Ground-state bootstrap of two planar rotors with gear-like coupling

The angles φⱼ have period 2π, and nⱼ = −i ∂/∂φⱼ has no cut-off. H = n₁² + n₂² + V, with
  V = −6 cos φ₁ − 6 cos φ₂ + 2 cos 2φ₁ − 4 cos(2φ₁ + φ₂).
Bound the ground energy E₀ on both sides.

Bounds, including derived ones, are rounded outwards (lower ones down, upper ones up). Gaps and growth factors come from the printed numbers.

The ground state is invariant under (φ₁, φ₂) → (−φ₁, −φ₂). For an angle θ, write i[H, θ] = 2κm with [θ, m] = i, and V′ = i[m, V]. The stationarity of m sin tθ is the recursion 2κt⟨m cos tθ m⟩ = ⟨V′ sin tθ⟩ − ½κt³⟨cos tθ⟩. For instance, at t = 1:
  θ = 2φ₁ + φ₂: κ = 5, m = 0.4n₁ + 0.2n₂, V′ = 2.4 sin φ₁ + 1.2 sin φ₂ − 1.6 sin 2φ₁ + 4 sin(2φ₁ + φ₂)
    ⟨m cos θ m⟩ = 0.2 − 0.08⟨cos φ₂⟩ + 0.06⟨cos 2φ₁⟩ + 0.12⟨cos(φ₁ + φ₂)⟩ − 0.25⟨cos(2φ₁ + φ₂)⟩ − 0.12⟨cos(3φ₁ + φ₂)⟩ − 0.06⟨cos(2φ₁ + 2φ₂)⟩ + 0.08⟨cos(4φ₁ + φ₂)⟩ − 0.2⟨cos(4φ₁ + 2φ₂)⟩
  θ = 2φ₁: κ = 4, m = 0.5n₁, V′ = 3 sin φ₁ − 2 sin 2φ₁ + 4 sin(2φ₁ + φ₂)
    ⟨m cos θ m⟩ = (−2 + 3⟨cos φ₁⟩ + 4⟨cos φ₂⟩ − 4⟨cos 2φ₁⟩ − 3⟨cos 3φ₁⟩ + 2⟨cos 4φ₁⟩ − 4⟨cos(4φ₁ + φ₂)⟩)/16
  θ = φ₁: κ = 1, m = n₁, V′ = 6 sin φ₁ − 4 sin 2φ₁ + 8 sin(2φ₁ + φ₂)
    ⟨m cos θ m⟩ = 1.5 − 1.25⟨cos φ₁⟩ − 1.5⟨cos 2φ₁⟩ + 2⟨cos(φ₁ + φ₂)⟩ + ⟨cos 3φ₁⟩ − 2⟨cos(3φ₁ + φ₂)⟩

For a real periodic F, H is the local energy ε = (H exp F)/exp F plus a positive form in the operators ∂ⱼ − ∂ⱼF. Take
  F = 1.7 cos φ₁ + 1.5 cos φ₂ − 0.2 cos 2φ₁ + 0.3 cos(2φ₁ + φ₂)
  ∂₁F = −1.7 sin φ₁ + 0.4 sin 2φ₁ − 0.6 sin(2φ₁ + φ₂)
  ∂₂F = −1.5 sin φ₂ − 0.3 sin(2φ₁ + φ₂)
  ε = −2.875 − 3.62 cos φ₁ − 4.26 cos φ₂ + 2.195 cos 2φ₁ − 1.02 cos(φ₁ + φ₂) + 1.125 cos 2φ₂ − 0.68 cos 3φ₁ − 2.5 cos(2φ₁ + φ₂) + 0.08 cos 4φ₁ + 1.02 cos(3φ₁ + φ₂) + 0.45 cos(2φ₁ + 2φ₂) − 0.24 cos(4φ₁ + φ₂) + 0.225 cos(4φ₁ + 2φ₂)
A sum of squares proves ε ≥ −10.23, so E₀ ≥ −10.23. With more harmonics,
  F = 2.25 cos φ₁ + 1.69 cos φ₂ − 0.25 cos 2φ₁ + 0.45 cos(φ₁ + φ₂) − 0.09 cos 2φ₂ + 0.13 cos(2φ₁ + φ₂) + 0.01 cos(3φ₁ + φ₂)
  ε = −4.34575 − 3.5701 cos φ₁ − 4.8883 cos φ₂ + 3.29355 cos 2φ₁ + 0.33 cos(φ₁ + φ₂) + 0.306 cos(φ₁ − φ₂) + 1.06805 cos 2φ₂ − 1.1419 cos 3φ₁ − 2.405 cos(2φ₁ + φ₂) + 0.0234 cos(2φ₁ − φ₂) + 0.7605 cos(φ₁ + 2φ₂) − 0.3042 cos 3φ₂ + 0.125 cos 4φ₁ + 0.46 cos(3φ₁ + φ₂) + 0.0018 cos(3φ₁ − φ₂) + 0.4222 cos(2φ₁ + 2φ₂) − 0.081 cos(φ₁ + 3φ₂) + 0.0162 cos 4φ₂ − 0.0625 cos(4φ₁ + φ₂) + 0.1924 cos(3φ₁ + 2φ₂) − 0.0234 cos(2φ₁ + 3φ₂) − 0.015 cos(5φ₁ + φ₂) + 0.06025 cos(4φ₁ + 2φ₂) − 0.0018 cos(3φ₁ + 3φ₂) + 0.0091 cos(5φ₁ + 2φ₂) + 0.0005 cos(6φ₁ + 2φ₂)
Now ε ≥ −9.84, so E₀ ≥ −9.84.

At level L, an operator O combines products of up to L of V's exponentials, and of up to L − 1 with one nⱼ. Every state has ⟨O†O⟩ ≥ 0, and the ground state is stationary and has ⟨O†[H, O]⟩ ≥ 0 too. The least and greatest ⟨H⟩ that they allow bound E₀, by exactly checked semidefinite duals. The gap is from the lower bound to the best trial energy, relative to the zero-point energy, E₀ − min V ≈ 4.30.

L | operators | lower, from ⟨O†O⟩ alone | lower | upper | gap | seconds
1 | 11 | −9.95 | −9.90 | none | 0.045 | 0.08
2 | 47 | −9.7088 | −9.70524 | −9.26 | 1.6×10⁻⁴ | 1

Trial states give E₀ ≤ −9.52 (a product state) and E₀ ≤ −9.70457 (all |nⱼ| ≤ 15). With constraints left out at level 2:

restriction | lower | distance from the best trial energy grows by
no exponential multiplies an nⱼ | −9.724 | ×29
⟨O†[H, O]⟩ ≥ 0 only at level 1, stationarity kept | −9.7084 | ×5.7
no new operator uses 2φ₁ + φ₂ | −9.7061 | ×2.3
no new operator uses 2φ₁ | −9.7058 | ×1.8
no new operator uses φ₂ | −9.717 | ×19

The constraints bound other means too. The last two columns are uncertified.

mean of | certified at level 2, with ⟨H⟩ ≤ the trial energy | an optimum of ⟨O†O⟩ ≥ 0 at level 1 | product state
cos(2φ₁ + φ₂) | [0.61455, 0.61478] | 0.64 | 0.55
cos φ₁ | [0.87971, 0.88000] | 0.87 | 0.89
cos φ₂ | [0.86156, 0.86195] | 0.85 | 0.88
cos 2φ₁ | [0.60067, 0.60096] | 0.58 | 0.63
n₁² | [1.0789, 1.0804] | 0.99 | 1.06
n₁n₂ | [0.29740, 0.29806] | 0.27 | 0 within 10⁻⁴
n₂² | [0.9214, 0.9241] | 0.79 | 0.97

The mean of 2 cos 2φ₁ is provably positive, so that term is frustrated. O = −sin φ₁ + 0.9 sin φ₂ + 0.1 sin 2φ₁ + 0.1 sin(2φ₁ + φ₂) has zero mean, ⟨O[H, O]⟩ ≤ 1.142 and ⟨O²⟩ ≥ 0.402, so E₁ − E₀ ≤ 2.841 (diagonalization gives 2.767). The harmonic approximation min V + ½Σω, with min V ≈ −14 and ω ≈ 2.74, 6.36, gives −9.45, which is provably too high.